Local energies of the three-spin Ising chain in a transverse field

Each site n ∈ ℤ has a spin ½, with Pauli matrices Xₙ, Yₙ, Zₙ, and

H = Σₙ [−ZₙZₙ₊₁Zₙ₊₂ − 1.5 Xₙ].

Bound the ground-state energy per site, e, by Barta's inequality with Jastrow functions.

Bounds are rounded outwards (lower ones down, upper ones and ⟨H⟩ up), but a fraction's decimal after ≈ is rounded to the nearest. Gaps come from the printed bounds.

No off-diagonal element in the z basis is positive. The ground state is then nonnegative, so for any ψ > 0, e is an average of the local energy Hψ/ψ per site over configurations, and at least its minimum.

For ψ = 1 the local energy is −2.5 on the repeated pattern ↑, −0.5 on ↓, −1.5 on ↑↓, −1 on ↑↑↑↓ and −2 on ↑↓↓↓, and a search of all patterns finds nothing lower than −2.5.

For ψ = Πₙ u^((1/2) ZₙZₙ₊₃), lowering Zₙ multiplies ψ by u^(−Zₙ₋₃ − Zₙ₊₃) (with the values before the move).

pattern | local energy | at u = 7/6
↑ | −1 − 1.5u⁻² | −2.1020
↓ | 1 − 1.5u⁻² | −0.1020
↑↓ | −1.5u² | −2.0417
↑↑↑↓ | −0.25 − 0.375(u⁻² + u²) | −1.0359
↑↓↓↓ | −1.25 − 0.375(u⁻² + u²) | −2.0359

Each piece of the local energy depends on at most seven consecutive spins, so a configuration is a path through overlapping words, and the lowest is a cycle. The table shows a few, including the lowest from a search of them all, the pattern ↑, so e ≥ −103/49 ≈ −2.1020.

A matrix-product state of bond dimension 32 gives e ≤ −1.6175. Each row below optimizes one factor for every product of z components of its type. The factors printed above were simplified, so a row of the same type can do better. A gap is the distance to −1.6175 as a fraction of |e| ≈ 1.6175.

products | factors | e ≥ | gap | some lowest patterns | ⟨H⟩ in ψ | time
one site | 1 | −2.5 | 55% | ↑, ↑↓↓ | −1.49999 | 0.01 s
pairs, distance ≤ 1 | 2 | −2.5 | 55% | ↑, ↑↓↓ | −1.49999 | 0.01 s
pairs, distance ≤ 2 | 3 | −2.5 | 55% | ↑, ↑↓↓ | −1.49999 | 0.01 s
pairs, distance ≤ 3 | 4 | −2.082 | 29% | ↑, ↑↓, ↑↓↓ | −1.460 | 0.01 s
pairs, distance ≤ 4 | 5 | −2.082 | 29% | ↑, ↑↓, ↑↓↓ | −1.460 | 0.01 s
pairs, distance ≤ 5 | 6 | −2.082 | 29% | ↑, ↑↓, ↑↓↓ | −1.460 | 0.01 s
pairs, distance ≤ 6 | 7 | −2.049 | 27% | ↑, ↑↓↓, ↑↓↑↓↑↓↓ | not computed | 0.07 s
degree ≤ 4, distance ≤ 4 | 15 | −1.655 | 2.3% | ↑, ↑↓, ↑↓↓ | −1.61719 | 0.1 s
degree ≤ 4, distance ≤ 5 | 26 | −1.641 | 1.5% | ↑, ↑↓, ↑↓↓ | −1.61706 | 0.2 s

So local energies and that state give −1.641 ≤ e ≤ −1.6175. The lower bound comes from the optimized factors of the row “degree ≤ 4, distance ≤ 5”, by a separate certificate that is not printed. For comparison, locally translation-invariant density matrices on six spins give e ≥ −1.636 (0.1 s), a gap of 0.0185, which is 1.3 times narrower than the 0.0235 of local energies. Altogether, with those density matrices, −1.636 ≤ e ≤ −1.6175.